Which solvable potential comes closest to the Tietz potential?

In the continuum in three dimensions, H = −½∇² + V(r) in atomic units, with V(r) = −60/(r(1 + 2r)²). With n radial nodes, bound the levels (n = 0, ℓ = 3), (n = 1, ℓ = 2), (n = 2, ℓ = 1) and (n = 3, ℓ = 0) by pointwise comparison with solvable potentials. Errors, in brackets, are relative to the binding energy.

Bounds are rounded outwards (lower ones down, upper ones up). Errors and the gap come from the printed numbers.

Let U be V plus the centrifugal term. If U − W ≥ c everywhere, min–max puts each level above c plus W's level, and U − W ≤ c puts it below. Each c is proved in interval arithmetic, for rounded parameters. Only some of the forms tried are listed. On each side the last is the best, leaving aside any that barely improves on a simpler one. Errors are measured from the middle of the node count's interval.

For n = 0, ℓ = 3, U = −60/(r(1 + 2r)²) + 6/r², and a validated node count gives −1.482 < E < −1.481.
- The Eckart form, W = ½[s(s − 1)α²/sinh²(αr) − bα coth(αr)], has the level ½[−b²/(2n + 2s)² − α²(n + s)²] if b > 2α(n + s)². With α = 2.3, s = 3.4 and b = 64.8: W = 21.5832/sinh²(2.3r) − 74.52 coth(2.3r) and U − W ≥ 74.344, tightest at r ≈ 0.27 and 0.70. Adding ½[−(64.8/6.8)² − 7.82²] ≈ −75.981 gives E ≥ −1.64 (11%).
- Eckart, with α = 2.5, s = 4 and b = 92.7: W = 37.5/sinh²(2.5r) − 115.875 coth(2.5r) and U − W ≤ 116.201, tightest at r ≈ 0.39 and 2.1. Adding ½[−(92.7/8)² − 10²] ≈ −117.135 gives E ≤ −0.93 (37%).
The gap is 48%. This is how far the two best curves lie from U:
r | 0.23 | 0.38 | 0.62 | 1 | 1.5
probability inside r | 2% | 15% | 50% | 85% | 98%
Eckart, below | 0.15 | 0.14 | 0.02 | 0.14 | 0.41
Eckart, above | 3.61 | 0.01 | 0.48 | 0.45 | 0.11

For n = 1, ℓ = 2, U = −60/(r(1 + 2r)²) + 3/r², and a validated node count gives −6.792 < E < −6.791.
- Eckart, with α = 2.5, s = 2.76 and b = 91.1: W = 15.18/sinh²(2.5r) − 113.875 coth(2.5r) and U − W ≥ 110.132, tightest at r ≈ 0.11 and 0.60. Adding ½[−(91.1/7.52)² − 9.4²] ≈ −117.559 gives E ≥ −7.43 (9.4%).
- Eckart, with α = 2.3, s = 3 and b = 94.8: W = 15.87/sinh²(2.3r) − 109.02 coth(2.3r) and U − W ≤ 109.045, tightest at r ≈ 0.31 and 6.1. Adding ½[−(94.8/8)² − 9.2²] ≈ −112.531 gives E ≤ −3.48 (49%).

For n = 2, ℓ = 1, U = −60/(r(1 + 2r)²) + 1/r², and a validated node count gives −10.61 < E < −10.60.
- Eckart, with α = 2.7, s = 1.91 and b = 107: W = 6.3353745/sinh²(2.7r) − 144.45 coth(2.7r) and U − W ≥ 137.19, tightest at r ≈ 0.55. Adding ½[−(107/7.82)² − 10.557²] ≈ −149.34 gives E ≥ −12.2 (15%).
- Eckart, with α = 2.2, s = 2 and b = 95.5: W = 4.84/sinh²(2.2r) − 105.05 coth(2.2r) and U − W ≤ 105.06, tightest at r ≈ 0.29 and ∞. Adding ½[−(95.5/8)² − 8.8²] ≈ −109.97 gives E ≤ −4.9 (54%).

For n = 3, ℓ = 0, U = −60/(r(1 + 2r)²), and a validated node count gives −12.57 < E < −12.56.
- Eckart, with α = 2.8, s = 0.97 and b = 116: W = −0.114072/sinh²(2.8r) − 162.4 coth(2.8r) and U − W ≥ 153.33, tightest at r ≈ 0.55. Adding ½[−(116/7.94)² − 11.116²] ≈ −168.50 gives E ≥ −15.2 (21%).
- Eckart, with α = 2.1, s = 1 and b = 93.9: W = −98.595 coth(2.1r) and U − W ≤ 98.6, tightest at r ≈ 0.29 and ∞. Adding ½[−(93.9/8)² − 8.4²] ≈ −104.16 gives E ≤ −5.5 (56%).

By these comparisons, the step from (n = 3, ℓ = 0) up to (n = 2, ℓ = 1) is between −7 and 11, which leaves their order open.